The ground-state spin of Cr₁₀V₅ as a 15-site fragment of the kagome lattice

Sites 1, 2, 3, 4, 9 are V⁴⁺ (s = 1/2); sites 5, 6, 7, 8, 10…15 are Cr³⁺ (s = 3/2). H = Σ J Sᵢ·Sⱼ over 22 bonds (model values, cm⁻¹):
J = 20 on 1–4, 2–6, 2–7, 3–9
J = 16 on 6–7, 6–10, 7–11, 10–12, 11–15
J = 10 on 1–5, 3–8, 4–5, 8–9
J = 8 on 5–6, 5–10, 7–8, 8–11, 10–13, 11–14, 12–13, 13–14, 14–15
Without diagonalizing, which total spin from 1/2 to 35/2 has the least energy E(S)? M is the total Sᶻ.

Bounds are rounded outwards (lower ones down, upper ones up). Differences and the percentage come from the printed bounds.

Lieb–Mattis fails on the loop 1–4–5–1, with its 3 antiferromagnetic bonds. A best collinear state turns 5, 6, 8, 11, 12, 13 down and frustrates 1–4, 2–7, 3–9, 5–6, 8–11, 12–13, 14–15, for an energy −412 + 2×97 = −218 and |M| = 1/2. Others tie with it at |M| = 3/2. A matrix-product state certifies E(1/2) ≤ −329.66. Any sector with a lower bound above that is out.

Split H − 34M into solvable pieces, whose minima add up to a lower bound. S(A) sums the spins on the sites A, and a ⊗ b → c gives the sizes of two spins and of their sum. M′ is a piece's own M:
  10 S₁·S₄ − 10M′ is least at 1/2 ⊗ 1/2 → 0: 10×(−0.75) − 10×0 = −7.5; likewise S₃·S₉
  2 S₁₀·S₁₂ − 4M′ is least at 3/2 ⊗ 3/2 → 1: 2×(−2.75) − 4×1 = −9.5; likewise S₁₁·S₁₅
  8 S₁₃·S₁₄ − 14M′ is least at 3/2 ⊗ 3/2 → 1: 8×(−2.75) − 14×1 = −36
  2 S₂·S(6,7) is least at 1/2 ⊗ 3 → 5/2: 2×(−2) = −4
  2 S₆·S(2,10) is least at 3/2 ⊗ 2 → 1/2: 2×(−4.5) = −9; likewise S₇·S(2,11)
  6 S₁₀·S(6,12) is least at 3/2 ⊗ 3 → 3/2: 6×(−6) = −36; likewise S₁₁·S(7,15)
  5 S(1,4,5)² − 24M′ is least at spin 3/2: 5×3.75 − 24×(3/2) = −17.25; likewise S(3,8,9)²
  8 S(2,6,7)² − 24M′ is least at spin 1/2: 8×0.75 − 24×(1/2) = −6
  4 S(5,6,10)² − 10M′ is least at spin 1/2: 4×0.75 − 10×(1/2) = −2; likewise S(7,8,11)²
  4 S(10,12,13)² − 20M′ is least at spin 3/2: 4×3.75 − 20×(3/2) = −15; likewise S(11,14,15)²
Bonds in several pieces get their full J: 2×10 = 20 on 1–4; 16 + 2×2 = 20 on 2–6; 8 + 6 + 2 = 16 on 6–10, 10–12 (and bonds equivalent by symmetry). The pieces' fields total 24 + 10 = 34 on 1, 3…9; 24 on 2; 20 + 10 + 4 = 34 on 10, 11; 20 + 4 = 24 on 12, 15; 20 + 14 = 34 on 13, 14. The field missing on single spins costs at most 10×(1/2) + 2×10×(3/2) = 35. Subtract the squares' s(s+1) terms, 298.5. The sum is −2×7.5 − 2×9.5 − 36 − 4 − 2×9 − 2×36 − 2×17.25 − 6 − 2×2 − 2×15 − 35 − 298.5 = −572, so at M = S, E(S) ≥ −572 + 34S. That reaches −329.66 at S ≈ 7.13, and excludes S ≥ 15/2.

A moment bound minimizes ⟨H⟩ requiring only ⟨O†O⟩ ≥ 0 for spin polynomials O of a given degree (at degree 3, scalars and vectors on connected sites), and that S² acts as S(S+1) in the moments used. Optimality adds two facts about a sector's lowest state: ⟨[H, Sᵢ·Sⱼ×Sₖ]⟩ = 0, and ⟨[O, [H, O]]⟩ ≥ 0 for O = Σ c Sᵢ·Sⱼ. Certified bounds on E(S) (costs are for S = 1/2), with a dash where one wasn't run:
S | multiplets | degree 1 (43 moments, <0.1 s) ≥ | degree 2 (1637, 3 s) ≥ | + optimality (1637, 5 s) ≥ | + degree 3 (4830, 36 s) ≥ | trial ≤
1/2 | 234,220 | −418.13 | −340.11 | −337.77 | −333.10 | −329.66
3/2 | 424,358 | −418.13 | −338.62 | −336.37 | −331.04 | −325.89
5/2 | 539,432 | −416.36 | −334.71 | −332.47 | −326.83 | –
7/2 | 569,480 | −411.37 | −329.01 | – | – | –
9/2 | 525,640 | −403.21 | −320.15 | – | – | –
11/2 | 433,300 | −391.57 | −305.50 | – | – | –
13/2 | 322,000 | −376.14 | −284.47 | – | – | –
The spins not listed are already excluded.

Degree 1 removes none; degree 2 removes S = 7/2 to 13/2; optimality removes none; degree 3 removes S = 5/2. E(1/2) is enclosed to 3.44 cm⁻¹ (1.0% of 329.66). The bounds don't decide between S = 1/2 and 3/2. The trial energy for S = 3/2 is 3.77 cm⁻¹ above that for 1/2, and E(3/2) is enclosed to 5.15.

Uncertified, symmetrized ⟨Sᵢ·Sⱼ⟩ at S = 1/2 in the last relaxation (trial state in brackets), for one bond of each symmetry class: 0.24 (0.25) on 1–4, −1.22 (−1.23) on 1–5, −0.37 (−0.39) on 2–6, −0.99 (−1.25) on 5–6, −0.42 (0.02) on 5–10, −2.38 (−2.22) on 6–7, −2.41 (−2.47) on 6–10, −2.95 (−2.98) on 10–12, 0.23 (0.36) on 10–13, −1.49 (−1.51) on 12–13, −3.36 (−3.36) on 13–14.